Gap of a valence-bond solid of spin 3

An infinite chain repeats the sites A, B, of spins 3, 3. H = Σhᵢ has P(5) + P(6) on AB and 3P(3) + 3P(4) + 3P(5) + 3P(6) on BA, where P(J) projects two neighbours on total spin J. Bound the bulk gap Δ.

All bounds are rounded outwards (lower ones down, upper ones up). The percentage width comes from the printed bounds, as does the factor after “at least”, which is rounded down.

The ground state Ω has n = 2, 4 spin-½ singlets on AB, BA, which caps J at 4, 2, and is unique by the AKLT argument. With x = Sᵢ·Sᵢ₊₁:
AB: J = 0, 1, 2, 3, 4, 5, 6 has x = −12, −11, −9, −6, −2, 3, 9, so h = −(x + 12)(x + 11)(x + 9)(x + 6)(x + 2)(5x − 48)/3742200
BA: J = 0, 1, 2, 3, 4, 5, 6 has x = −12, −11, −9, −6, −2, 3, 9, so h = −(x + 12)(x + 11)(x + 9)(5x³ − 56x² + 102x − 72)/113400

Upper bounds. The single mode ΣuᵢSᵢᶻΩ is orthogonal to Ω. Sᵢᶻ raises a bond's total spin J by at most 1, so the bond costs K|uᵢ − uᵢ₊₁|², with K the product of the top J's probability, the mean squared matrix element and the first penalty. Correlations are ⟨SᵢᶻSⱼᶻ⟩ = (Sᵢ+1)(Sⱼ+1)/3 times −n/(n+2) for each bond between.
bond | J: probability | squared element | K | −n/(n+2)
AB | 0: 3/35, 1: 8/35, 2: 72/245, 3: 9/35, 4: 33/245 | 4 → 5: 10/9 | 22/147 | −1/2
BA | 0: 5/21, 1: 10/21, 2: 2/7 | 2 → 3: 2 | 12/7 | −2/3
For uᵢ = (−1)ⁱ a cell has energy 1096/147 and squared norm 112/3, so Δ ≤ 137/686. Optimizing a plane wave that alters Ω's matrix-product tensors on 1, 2 sites (22, 160 parameters, 0.1 s) gives Δ ≤ 0.0930, 0.0628 at a phase per cell of 0. On 1 site, waves with Sᶻ = 0, 1, 2 give 0.0930, 0.0930, 0.382.

On three sites the penalized spins of the two bonds overlap by 6j symbols. The lowest sectors of h₁ + h₂ with several states in which both bonds can be penalized:
sites | total spin | bond spins | overlaps | least nonzero level
ABA | 2 | 5 × 3,4,5 | [[√77/21,1/7,1/42]] | (E − 3)²(196E² − 784E + 473) = 0, E = (28 − √311)/14
ABA | 3 | 5,6 × 3,4,5,6 | [[√77/14,17√11/154,3/28,√143/924], [√91/42,3√13/154,√143/924,1/924]] | (E − 3)²(38416E⁴ − 307328E³ + 776552E² − 647584E + 140569) = 0, E = 0.3337
ABA | 4 | 5,6 × 3,4,5,6 | [[√455/42,13√429/462,23/84,√55/132], [√1001/66,√195/66,√55/132,1/132]] | (E − 3)²(2352E⁴ − 18816E³ + 45016E² − 29536E + 1859) = 0, E = 0.07024
ABA | 5 | 5,6 × 3,4,5,6 | [[0,2√11/11,1/2,√110/66], [√2002/66,3√10/22,√110/66,1/33]] | (E − 3)²(E − 4)(44E² − 176E + 91) = 0, E = (44 − √935)/22
ABA | 6 | 5,6 × 3,4,5,6 | [[−√14/6,1/√22,2/3,2√33/33], [√462/33,3√6/11,2√33/33,1/11]] | 3
ABA | 7 | 5,6 × 4,5,6 | [[−2√11/11,1/2,√187/22], [2√17/11,√187/22,5/22]] | 3
BAB has the same least levels as ABA.
Over all sectors, listed or not, the nonzero levels are at least 0.0702 on ABA and BAB. As H² ≥ Σ(hᵢ + hᵢ₊₁)² − Σhᵢ², and h² is at most its largest weight times h, H² ≥ γH holds with γ, set by BA, equal to 0.0702 + 0.0702 − 3, which is not positive.

Lower bounds. Let εₘ be the least nonzero level of m consecutive terms with open ends. Terms more than 1 apart commute, so their products are ≥ 0, and ‖h‖ ≤ 3. Squaring the block and adding its translates, as Knabe did, then gives Δ ≥ (mεₘ − 3)/(m − 1), which no length below makes positive. More flexibly, a semidefinite program makes Σᵢⱼhᵢhⱼ/(m − |i − j|) − γΣhᵢ/m + Y⊗1 − 1⊗Y ≥ 0 on the block, where Y acts on the excited states of m − 1 terms, within each total spin. Over all translates Y cancels and only distant products are missing, so H² ≥ γH and Δ ≥ γ.
m | largest matrix | εₘ ≥ | its total spin and sites | unknowns in Y | γ | seconds
2 | 7 | 0.0702 | 4, ABA | 6 | fails (≈ −1.4) | 0.08
3 | 33 | 0.0582 | 1, BABA | 182 | fails (≈ −0.16) | 0.5
4 | 189 | 0.0657 | 4, ABABA | 5784 | 0.0330 | 57

What mattered at m = 4. Each version of that inequality is limited by a worst block state (uncertified), whose products at distance 0, 1, … add up to about the best γ, in units of its energy. With Y = 0 it has 20, 30, 30, 20% of its energy on successive terms (averaged over degenerate states), whereas Y forces equal shares, on average over where the block starts.
version | % of its energy in the leading parts of h | products by distance | γ
Y = 0 | AB(5): 59, BA(3): 20, AB(6): 11, BA(4): 9, the rest: 1 | 1.601, −2.199, 0.286, 0.008 | none
no products beyond distance 1 | AB(5): 51, AB(6): 18, BA(3): 18, BA(4): 11, the rest: 2 | 1.601, −2.125 | none
full | AB(5): 65, BA(3): 17, AB(6): 12, BA(4): 6, the rest: <1 | 1.4738, −1.7406, 0.2923, 0.0075 | 0.0330

So 0.0330 ≤ Δ ≤ 0.0628, a width of 47% of the upper bound. The bound from the best explicit u above is too high by a factor of at least 3.1.